Which solvable potential comes closest to the Cornell potential for bottom–charm mesons?

In the continuum in three dimensions, H = −0.4∇² + V(r), in GeV and GeV⁻¹, for a reduced mass of 1.25, with V(r) = −0.25/r + 0.15r. With n radial nodes, bound the levels (n = 0, ℓ = 3), (n = 1, ℓ = 2), (n = 2, ℓ = 1) and (n = 0, ℓ = 6) by pointwise comparison with solvable potentials. Errors, in brackets, are relative to the kinetic energy.

Bounds are rounded outwards (lower ones down, upper ones up). Errors and the gap come from the printed numbers.

Let U be V plus the centrifugal term. If U − W ≥ c everywhere, min–max puts each level above c plus W's level, and U − W ≤ c puts it below. Each c is proved in interval arithmetic, for rounded parameters. Only some of the forms tried are listed. On each side the last is the best, leaving aside any that barely improves on a simpler one. Errors are measured from the middle of the node count's interval.

For n = 0, ℓ = 3, U = −0.25/r + 0.15r + 4.8/r², and a validated node count gives 0.99232 < E < 0.99233, with a kinetic energy near 0.370.
- The Coulomb form, W = 0.4[s(s − 1)/r² − b/r], has the level 0.4[−b²/(2n + 2s)²]. With s = 4 and b = 7.51: W = 4.8/r² − 3.004/r and U − W ≥ 1.2854, tightest at r ≈ 4.3. Adding 0.4[−(7.51/8)²] ≈ −0.3525 gives E ≥ 0.932 (16%).
- The Pöschl–Teller form, W = 0.4[α²s(s − 1)/sinh²(αr) − α²b(b + 1) sech²(αr)], has the level 0.4[−α²(b − s − 2n)²] if b > s + 2n. With α = 0.12, s = 3.68 and b = 16.2: W = 0.056807424/sinh²(0.12r) − 1.6049664 sech²(0.12r) and U − W ≥ 1.8932, tightest at r ≈ 5.7. Adding 0.4[−(0.12·12.52)²] ≈ −0.90288 gives E ≥ 0.9903 (0.55%).
- From below, the search found no gain from moving s away from 4 in the Coulomb form.
- The oscillator form, W = 0.4[s(s − 1)/r² + b²r²], has the level 0.4[b(4n + 2s + 1)]. With s = 4 and b = 0.208: W = 4.8/r² + 0.0173056r² and U − W ≤ 0.2696, tightest at r ≈ 4.7. Adding 0.4[0.208·9] ≈ 0.7488 gives E ≤ 1.019 (7.2%).
- The trigonometric Rosen–Morse form, W = 0.4[s(s − 1)α²/sin²(αr) − bα cot(αr)], has the level 0.4[−b²/(2n + 2s)² + α²(n + s)²] inside a wall at π/α. With α = 0.22, s = 5.02 and b = 7.86: W = 0.390692544/sin²(0.22r) − 0.69168 cot(0.22r) and U − W ≤ 0.75296, tightest at r ≈ 3.3 and 5.7. Adding 0.4[1.1044² − (7.86/10.04)²] ≈ 0.24273 gives E ≤ 0.9957 (0.91%).
- From above, the search found no gain from moving s away from 4 in the oscillator form.
The gap is 1.5%. This is how far the two best curves lie from U:
r | 2.4 | 3.3 | 4.5 | 5.8 | 7.2
probability inside r | 2% | 14% | 51% | 86% | 98%
Pöschl–Teller, below | 0.00858 | 0.00035 | 0.00125 | 0.00001 | 0.00730
trigonometric Rosen–Morse, above | 0.01710 | 0.00024 | 0.00150 | 0.00007 | 0.01498

For n = 1, ℓ = 2, U = −0.25/r + 0.15r + 2.4/r², and a validated node count gives 1.11046 < E < 1.11047, with a kinetic energy near 0.411.
- Coulomb, with s = 3 and b = 7.48: W = 2.4/r² − 2.992/r and U − W ≥ 1.2826, tightest at r ≈ 4.3. Adding 0.4[−(7.48/8)²] ≈ −0.3497 gives E ≥ 0.932 (43%).
- Pöschl–Teller, with α = 0.13, s = 2.73 and b = 14.8: W = 0.031926804/sinh²(0.13r) − 1.5807584 sech²(0.13r) and U − W ≥ 1.78905, tightest at r ≈ 6.2. Adding 0.4[−(0.13·10.07)²] ≈ −0.68550 gives E ≥ 1.1035 (1.7%).
- Oscillator, with s = 3 and b = 0.192: W = 2.4/r² + 0.0147456r² and U − W ≤ 0.3338, tightest at r ≈ 5.4. Adding 0.4[0.192·11] ≈ 0.8448 gives E ≤ 1.179 (17%).
- Trigonometric Rosen–Morse, with α = 0.23, s = 3.98 and b = 6.89: W = 0.250966064/sin²(0.23r) − 0.63388 cot(0.23r) and U − W ≤ 0.7892, tightest at r ≈ 2.4 and 6.5. Adding 0.4[1.1454² − (6.89/9.96)²] ≈ 0.3334 gives E ≤ 1.123 (3.0%).

For n = 2, ℓ = 1, U = −0.25/r + 0.15r + 0.8/r², and a validated node count gives 1.2265 < E < 1.2266, with a kinetic energy near 0.453.
- Coulomb, with s = 2 and b = 7.49: W = 0.8/r² − 2.996/r and U − W ≥ 1.2835, tightest at r ≈ 4.3. Adding 0.4[−(7.49/8)²] ≈ −0.3506 gives E ≥ 0.932 (65%).
- Pöschl–Teller, with α = 0.13, s = 1.73 and b = 15.5: W = 0.008537204/sinh²(0.13r) − 1.72887 sech²(0.13r) and U − W ≥ 1.8523, tightest at r ≈ 7.1. Adding 0.4[−(0.13·9.77)²] ≈ −0.6453 gives E ≥ 1.207 (4.3%).
- Oscillator, with s = 2 and b = 0.182: W = 0.8/r² + 0.0132496r² and U − W ≤ 0.3815, tightest at r ≈ 5.9. Adding 0.4[0.182·13] ≈ 0.9464 gives E ≤ 1.328 (22%).
- Trigonometric Rosen–Morse, with α = 0.24, s = 2.95 and b = 5.82: W = 0.1325376/sin²(0.24r) − 0.55872 cot(0.24r) and U − W ≤ 0.8365, tightest at r ≈ 1.7 and 7.3. Adding 0.4[1.188² − (5.82/9.9)²] ≈ 0.4263 gives E ≤ 1.263 (8.0%).

For n = 0, ℓ = 6, U = −0.25/r + 0.15r + 16.8/r², and a validated node count gives 1.448855 < E < 1.448856, with a kinetic energy near 0.510.
- Coulomb, with s = 7 and b = 15.6: W = 16.8/r² − 6.24/r and U − W ≥ 1.8957, tightest at r ≈ 6.3. Adding 0.4[−(15.6/14)²] ≈ −0.4967 gives E ≥ 1.399 (9.8%).
- Pöschl–Teller, with α = 0.083, s = 6.56 and b = 28.1: W = 0.10050665216/sinh²(0.083r) − 2.253281676 sech²(0.083r) and U − W ≥ 2.726542, tightest at r ≈ 5.0 and 7.7. Adding 0.4[−(0.083·21.54)²] ≈ −1.278520 gives E ≥ 1.44802 (0.16%).
- Oscillator, with s = 7 and b = 0.172: W = 16.8/r² + 0.0118336r² and U − W ≤ 0.4367, tightest at r ≈ 6.6. Adding 0.4[0.172·15] ≈ 1.0320 gives E ≤ 1.469 (3.9%).
- Trigonometric Rosen–Morse, with α = 0.15, s = 8.85 and b = 16.7: W = 0.6252525/sin²(0.15r) − 1.002 cot(0.15r) and U − W ≤ 1.10196, tightest at r ≈ 5.1. Adding 0.4[1.3275² − (16.7/17.7)²] ≈ 0.34882 gives E ≤ 1.4508 (0.38%).

By these comparisons, the step from (n = 0, ℓ = 3) up to (n = 1, ℓ = 2) is between 0.107 and 0.133, which proves their order.